A wire network of eight cells at flux 1/2 per square

1 · · · ·
2 3 3 · ·
4 5 5 6 ·
7 5 5 8 8

Equal digits mark the unit squares of one cell, and thin wires follow the cells' outlines. With f = 1/2 flux quanta per square, bound the lowest eigenvalue λ of (−i d/ds − a)², where a is the vector potential along a wire and junctions are Kirchhoff. In a superconductor, λ sets the Little–Parks shift of Tc.

Bounds are rounded outwards (lower ones down, upper ones up). Percentages come from the printed bounds.

From the picture's lower left corner, the junctions are at A(0, 3), B(1, 3), C(0, 2), D(1, 2), E(3, 2), F(0, 1), G(1, 1), H(3, 1), I(4, 1), J(1, 0), K(3, 0). A ring of length P whose flux is δ from an integer costs at least (2πδ/P)². Share out each wire's kinetic energy among rings:

cells enclosed | wires | P | flux | level | share | share×level ≥
1 | AB AB′ | 4 | 1/2 | π²/16 | 1/6 | 0.1028
2 | AB AC BD CD | 4 | 1/2 | π²/16 | 1/6 | 0.1028
4 | CD CF DG FG | 4 | 1/2 | π²/16 | 1/6 | 0.1028
6 | EH EI HI | 4 | 1/2 | π²/16 | 1/6 | 0.1028
7 | FG FJ GJ | 4 | 1/2 | π²/16 | 1/6 | 0.1028
2, 3 | AB AC BE CD DE | 8 | 3/2 | π²/64 | 1/3 | 0.0514
4, 5 | CD CF DE EH FG GJ HK JK | 10 | 5/2 | π²/100 | 1/6 | 0.0164
5, 7 | DE DG EH FG FJ HK JK | 10 | 5/2 | π²/100 | 1/3 | 0.0328
6, 8 | EH EI HK IK | 8 | 3/2 | π²/64 | 1/3 | 0.0514
3, 5, 6, 8 | BD BE DG EI GJ IK JK | 14 | 9/2 | π²/196 | 1/2 | 0.0251

No wire's shares may exceed 1 in all, and each wire collects share×level from every ring through it. The phase θ is for later.

wire | cells beside it | ℓ | θ = 2πf∫x dy | share used | cost per probability
AB | 1, 2 | 1 | 0 | 2/3 | 0.1028 + 0.1028 + 0.0514 = 0.2570
AB′ | 1 | 3 | −π | 1/6 | 0.1028
AC | 2 | 1 | 0 | 1/2 | 0.1028 + 0.0514 = 0.1542
BD | 2, 3 | 1 | −π | 2/3 | 0.1028 + 0.0251 = 0.1279
BE | 3 | 3 | −3π | 5/6 | 0.0514 + 0.0251 = 0.0765
CD | 2, 4 | 1 | 0 | 5/6 | 0.1028 + 0.1028 + 0.0514 + 0.0164 = 0.2734
CF | 4 | 1 | 0 | 1/3 | 0.1028 + 0.0164 = 0.1192
DE | 3, 5 | 2 | 0 | 5/6 | 0.0514 + 0.0164 + 0.0328 = 0.1006
DG | 4, 5 | 1 | −π | 1 | 0.1028 + 0.0328 + 0.0251 = 0.1607
EH | 5, 6 | 1 | −3π | 1 | 0.1028 + 0.0164 + 0.0328 + 0.0514 = 0.2034
EI | 6 | 2 | −4π | 1 | 0.1028 + 0.0514 + 0.0251 = 0.1793
FG | 4, 7 | 1 | 0 | 5/6 | 0.1028 + 0.1028 + 0.0164 + 0.0328 = 0.2548
FJ | 7 | 2 | 0 | 1/2 | 0.1028 + 0.0328 = 0.1356
GJ | 5, 7 | 1 | −π | 5/6 | 0.1028 + 0.0164 + 0.0251 = 0.1443
HI | 6, 8 | 1 | 0 | 1/6 | 0.1028
HK | 5, 8 | 1 | −3π | 5/6 | 0.0164 + 0.0328 + 0.0514 = 0.1006
IK | 8 | 4 | −5π | 5/6 | 0.0514 + 0.0251 = 0.0765
JK | 5 | 2 | 0 | 1 | 0.0164 + 0.0328 + 0.0251 = 0.0743

The cheapest wire bounds the whole, so λ ≥ 0.0743, set by JK. From above, London's trial state has constant modulus. If its phase winds (0, 1, 1, 0, 2, 0, 1, 1) times around the cells, its loop currents 2πj obey Kirchhoff's equations, with lengths as resistances and winding − flux as the source:

4j₁ − j₂ = −1/2
−j₁ + 4j₂ − j₃ − j₄ = 1 − 1/2
−j₂ + 6j₃ − 2j₅ = 1 − 1
−j₂ + 4j₄ − j₅ − j₇ = −1/2
−2j₃ − j₄ + 8j₅ − j₆ − j₇ − j₈ = 2 − 2
−j₅ + 4j₆ − j₈ = −1/2
−j₄ − j₅ + 4j₇ = 1 − 1/2
−j₅ − j₆ + 6j₈ = 1 − 1

Thus j ≈ (−0.1051, 0.0797, 0.0079, −0.0841, −0.0161, −0.1353, 0.0999, −0.0252), and Σj×(right side) ≈ 0.2521. Times 4π², over the total length 29, this gives λ ≤ 0.3432. The windings (0, 1, 1, 0, 2, 1, 1, 1) give the next-lowest value, 0.3508.

Solving on each wire gives an exact count. The levels below k² number Σ⌊kℓ/π⌋ plus the negative pivots of the Hermitian matrix with diagonal Σ cot kℓ and off-diagonals −Σexp(iθ)/sin kℓ.

Here every kℓ is below π, so only the pivots count.

k | pivots, A to K | count
0.4005 | 5.11, 5.06, 5.69, 5.92, 3.86, 4.36, 4.80, 5.33, 2.30, 3.09, 0.00090 | 0
0.4006 | 5.11, 5.06, 5.69, 5.91, 3.86, 4.36, 4.80, 5.33, 2.29, 3.09, −0.00093 | 1

The count gives 0.160400 ≤ λ ≤ 0.160481. The rings reach 46% of that upper bound, and London's exceeds it by 114%.

The three methods at this and other fields:

flux f | rings' bound, best shares | λ | London's bound | windings
1/12 | 0.0313 | 0.0725 to 0.0726 | 0.0845 | (0, 0, 0, 0, 1, 0, 0, 0)
1/6 | 0.0607 | 0.138 to 0.139 | 0.146 | (0, 0, 0, 0, 1, 0, 0, 0)
1/4 | 0.0800 | 0.207 to 0.208 | 0.242 | (0, 0, 1, 0, 1, 0, 0, 1)
1/3 | 0.0510 | 0.179 to 0.180 | 0.302 | (0, 0, 1, 1, 1, 0, 0, 1)
5/12 | 0.0502 | 0.164 to 0.165 | 0.341 | (0, 0, 1, 1, 2, 0, 0, 1)
1/2 | 0.0797 | 0.160400 to 0.160481 | 0.344 | (0, 1, 1, 0, 2, 0, 1, 1)